Eleven spin-½ electrons on Haldane's sphere at 2l = 10 with V₁ repulsion, total spin 1/2

N = 11 spin-½ electrons share the 11 orbitals of one Landau level on a sphere, a finite shell with l = 5. That is the value 2l = N − 1 of the ferromagnetic ν = 1 state. With n_m the number of pairs of angular momentum 2l − m (spin triplets for odd m, singlets otherwise), and Haldane's pseudopotentials V_m as coefficients,
H = n₁.
Bound the lowest energy E with total spin S = 1/2.

After allowing for any numerical error, bounds are rounded outwards (lower ones down, upper ones up), and the certificate's constant down. Gaps come from the printed numbers.

The 11 numbers n_m ≥ 0 sum to 55, of which S(S + 1)/2 + 3N(N − 2)/8 = 75/2 are triplets. Spread evenly over the pair states they give 12.95, the mean energy of all 104,544 states with S = S_z = 1/2. The best S = 1/2 vector in 10,762 occupation states (1 s) gives E ≤ 6.65. Gaps to the upper bound are given as shares of the 6.30 gained below that mean.

Minimizing ⟨H⟩ over mean n_m, under conditions that every state obeys, bounds E from below. The rank-k density multipole has the square G_k = 11 + 2 Σ R_k(m) n_m ≥ 0, where the 6j symbol in R_k(m) = 11(−1)^m{5 5 10−m; 5 5 k} makes it a polynomial in x = (10 − m)(11 − m)/60 − 1: R₁ = x, R₂ = (60 x² + x − 20)/39. The spin density gives G′_k = 33 + 2 (Σ_triplet − 3 Σ_singlet) R_k n_m ≥ 0.
The G_k with k ≤ 10 leave the bound at the trivial 0.
Each row gives the bound, and the multipole that its minimum violates most (relative to its constant term), both from unrounded n_m.
conditions | E ≥ | gap | worst multipole | time
G_k, k ≤ 10 | 0.00 | 106% | G′₁ = −81 | 2 ms
all G_k, G′_k | 3.08 | 57% | all ≥ 0 | 5 ms

A rounded certificate for the full linear program subtracts
0.3913 G₁ + 0.1994 G₂ + 0.0176 G₆ + 0.2292 G₇ + 0.0093 G₈ + 0.1298 G′₁ + 0.0635 G′₂ + 0.0675 G′₇ + 0.5816 (triplets − 75/2)
from H, leaving the constant 3.8888 and pair energies ≥ −0.0149. So E ≥ −55·0.0149 + 3.8888 ≥ 3.06. The best trial state's excess of 3.59 over that sits, by unrounded values, in G′₁ (23%), G′₂ (22%), G′₇ (18%), G₂ (15%) and G₇ (15%), with the other 7% in smaller terms. The unrounded certificate, which isn't printed, proves the stronger 3.08.

For cubic O, O†O + OO† has no three-body part, so it constrains the n_m too. Its positivity for O = a†a†a† (T1: 25 blocks up to 4×4, 40 ms) gives 4.26 (gap 38%). Adding O = a†a†a (T2: 31 blocks up to 11×11, 0.1 s) gives 5.62 (gap 16%). In all, 5.62 ≤ E ≤ 6.65, with the lower bound from the run with T2, whose own certificate isn't printed.

The mean n_m for m ≤ 9 at each optimum, and the structure factor from all the unrounded n_m (uncertified):
m | x | spread evenly | linear program | + T1, T2 | best trial
0 | 0.83 | 5.57 | 6.42 | 6.30 | 5.81
1 | 0.50 | 12.95 | 3.09 | 5.63 | 6.65
2 | 0.20 | 4.51 | 5.38 | 4.20 | 4.67
3 | −0.07 | 10.23 | 22.83 | 17.89 | 17.12
4 | −0.30 | 3.45 | 2.51 | 3.91 | 3.69
5 | −0.50 | 7.50 | 5.34 | 7.30 | 6.56
6 | −0.67 | 2.39 | 0 | 1.40 | 1.48
7 | −0.80 | 4.77 | 2.60 | 3.71 | 3.90
8 | −0.90 | 1.33 | 2.73 | 1.33 | 1.40
9 | −0.97 | 2.05 | 3.64 | 2.98 | 3.27
G_k/11 for k = 1, …, 10, linear program: 0, 0, 0.81, 3.06, 0.97, 0, 0, 0, 0.71, 0.60.
+ T1, T2: 0.01, 0.16, 1.17, 2.07, 0.74, 0.31, 0.19, 0.30, 0.63, 0.49.
Best trial: 0.02, 0.24, 0.87, 1.99, 0.74, 0.34, 0.21, 0.38, 0.67, 0.47.

The same conditions, spin by spin:
S | E ≥ | E ≤
1/2 | 5.62 | 6.65
3/2 | 6.73 | 8.06
5/2 | 8.65 | 10.77
7/2 | 11.33 | 13.67
9/2 | 14.78 | 16.48
11/2 | 19.00 | 19.01
So the ground state has S = 1/2. A Zeeman term −B S_z forces S = 11/2 when B > 4.23, and can't when 0 ≤ B < 2.74.